Lower bounds from smaller clusters, for charges (−1, +1, +2, −1, −1) of masses (10, 2, 1.5, 1, 1)

Five point charges move in continuous three-dimensional space, with H = Σ pᵢ²/2mᵢ + Σᵢ<ⱼ qᵢqⱼ/rᵢⱼ and ħ = 1. Particles 1 to 5 have charges −1, +1, +2, −1, −1 and masses 10, 2, 1.5, 1, 1. E is the bottom of the spectrum, at zero total momentum, with identical particles symmetric in space. Labels such as 12 name groups of particles. Bound E by splitting H.

Bounds are rounded outwards (lower ones down, upper ones up), with each ν in the sums over pairs rounded down. Gaps, and percentages of them, come from the printed numbers.

If H is split into pieces, E is at least the sum of their ground energies. An attraction −g/r with kinetic energy νk²/2, where the momentum k is conjugate to the separation, has the ground energy −g²/(2ν). An isolated pair has ν = 1/mᵢ + 1/mⱼ:
attracting pairs | g | ν | energy alone
12 | 1 | 0.6 | −5/6
13 | 2 | 23/30 | −60/23
24, 25 | 1 | 1.5 | −1/3
34, 35 | 2 | 5/3 | −1.2

Drop the repulsions (14, 15, 23, 45) and divide each particle's kinetic energy equally among its attractions. Rounded down, the pairs get ν₁₂ = 0.2166; ν₁₃ = 0.2722; ν₂₄ = ν₂₅ = 2/3; ν₃₄ = ν₃₅ = 13/18, so E ≥ −½[1/0.2166 + 4/0.2722 + 2 × 1/(2/3) + 2 × 4/(13/18)] ≥ −16.695. Better, particle 1 gives 0.41 to 12 and 0.59 to 13; 2 gives 0.64 to 12, 0.18 to 24 and 0.18 to 25; 3 gives all to 13; 4 gives 0.27 to 24 and 0.73 to 34; 5 gives 0.27 to 25 and 0.73 to 35. Then ν₁₂ = 0.361; ν₁₃ = 0.7256; ν₂₄ = ν₂₅ = 0.36; ν₃₄ = ν₃₅ = 0.73, and E ≥ −½[1/0.361 + 4/0.7256 + 2 × 1/0.36 + 2 × 4/0.73] ≥ −12.399.

At zero total momentum p₁ can be eliminated, and any combination Σcₙpₙ with cⱼ − cᵢ = 1 (and c₁ = 0) is conjugate to the separation of i and j. A semidefinite program picks
k₁₂ = p₂ + 0.111p₃ + 0.268p₄ + 0.268p₅, ν₁₂ = 0.418
k₁₃ = 0.18p₂ + p₃ + 0.381p₄ + 0.381p₅, ν₁₃ = 0.657
k₂₄ = −0.342p₂ + 0.058p₃ + 0.658p₄ − 0.02p₅, ν₂₄ = 0.612
k₂₅ = −0.342p₂ + 0.058p₃ − 0.02p₄ + 0.658p₅, ν₂₅ = 0.612
k₃₄ = 0.086p₂ − 0.209p₃ + 0.791p₄ − 0.005p₅, ν₃₄ = 1.131
k₃₅ = 0.086p₂ − 0.209p₃ − 0.005p₄ + 0.791p₅, ν₃₅ = 1.131
To three decimals, Σνk² is 0.599p₂² + 0.765p₃² + 1.098p₄² + 1.098p₅² + 0.199p₂·p₃ + 0.2p₂·p₄ + 0.2p₂·p₅ + 0.199p₃·p₄ + 0.199p₃·p₅ + 0.201p₄·p₅, and twice the kinetic energy is 0.6p₂² + 0.767p₃² + 1.1p₄² + 1.1p₅² + 0.2p₂·p₃ + 0.2p₂·p₄ + 0.2p₂·p₅ + 0.2p₃·p₄ + 0.2p₃·p₅ + 0.2p₄·p₅. Unrounded, the latter minus the former is positive semidefinite. So E ≥ −½[1/0.418 + 4/0.657 + 2 × 1/0.612 + 2 × 4/1.131] ≥ −9.411.

A triple can also keep part of a repulsion. Each takes a positive part of the kinetic form, which fixes its three ν (rounded here, with their shares of the isolated values; the rest of each is spent in triples that lack that pair). Its energy is at least inf (hφ)/φ for its Hamiltonian h and any φ > 0 (Barta). Here log φ is a polynomial of 255 terms in compactified distances, and Bernstein expansions verify the infimum. With optimized shares:
123: potential −1/r₁₂ − 0.74/r₁₃ + 0.96/r₂₃, with ν₁₂ = 0.4560 (76%), ν₁₃ = 0.2529 (33%), ν₂₃ = 0.3428 (29%). Its pair 12 alone would have −1.096, and the triple is above −1.1078.
245: potential −0.45/r₂₄ − 0.45/r₂₅ + 0.53/r₄₅, with ν₂₄ = 0.3900 (26%), ν₂₅ = 0.3900 (26%), ν₄₅ = 0.0242 (1.2%). Its pair 24 alone would have −0.2596, and the triple is above −0.2620.
134 (and likewise 135): potential −0.63/r₁₃ − 1.08/r₃₄ + 1/r₁₄, with ν₁₃ = 0.2488 (32%), ν₃₄ = 0.6915 (41%), ν₁₄ = 0.1573 (14%). Its pair 34 alone would have −0.8434, and the triple is above −0.8501.
345: potential −0.44/r₃₄ − 0.44/r₃₅ + 0.47/r₄₅, with ν₃₄ = 0.3118 (19%), ν₃₅ = 0.3118 (19%), ν₄₅ = 0.2285 (11%). Its pair 34 alone would have −0.3105, and the triple is above −0.3178.
234 (and likewise 235): potential −0.55/r₂₄ − 0.48/r₃₄ + 0.52/r₂₃, with ν₂₄ = 0.5811 (39%), ν₃₄ = 0.4764 (29%), ν₂₃ = 0.0103 (0.88%). Its pair 24 alone would have −0.2603, and the triple is above −0.2949.
No attraction goes to 124 or 125. So E ≥ −1.1078 − 0.2620 − 2 × 0.8501 − 0.3178 − 2 × 0.2949 ≥ −3.978.

From above, 300 correlated Gaussians give E ≤ −3.438, in ball arithmetic. Relative to that energy:
pieces | E ≥ | gap | seconds
pairs, equal shares | −16.695 | 386% | –
pairs, tuned shares | −12.399 | 261% | –
pairs, mixed momenta | −9.411 | 174% | 0.03
triples | −3.978 | 16% | 110
Thus −3.978 ≤ E ≤ −3.438, from the row for triples. Triples close 91% of the gap that pairs leave.

The rest is uncertified. The triples' own trial energies add up to −3.942, so up to about 6.7% of their gap comes from bounding them, and the rest from the splitting. With the repulsions dropped, the best triples would give about −9.14. In the Gaussian state the repulsion is 1.27 (14, 15), 0.876 (23) and 0.395 (45), or 43% of the pairs' gap of 5.973. Each triple's mean in that state exceeds its bound. The last column is the loss, relative to |E|, of the best splitting without that triple and its copies.
triple | mean | excess, over all copies | loss without it
123 | −1.0262 | 0.0816 | 18%
245 | −0.1473 | 0.1147 | 3.8%
134 (×2) | −0.7824 | 0.1354 | 40%
345 | −0.2278 | 0.0900 | 4.5%
234 (×2) | −0.2362 | 0.1174 | 20%

The relaxations' optimal ⟨1/r⟩, beside the Gaussian state's:
pairs | coupling | pairs' optimum | triples' optimum | Gaussians
12 | −1 | 2.39 | 1.2 | 0.468
13 | −2 | 3.04 | 2.0 | 2.56
14, 15 | +1 | dropped | 0.47 | 0.636
23 | +2 | dropped | 0.45 | 0.438
24, 25 | −1 | 1.63 | 0.74 | 0.556
34, 35 | −2 | 1.77 | 0.86 | 0.682
45 | +1 | dropped | 0.27 | 0.395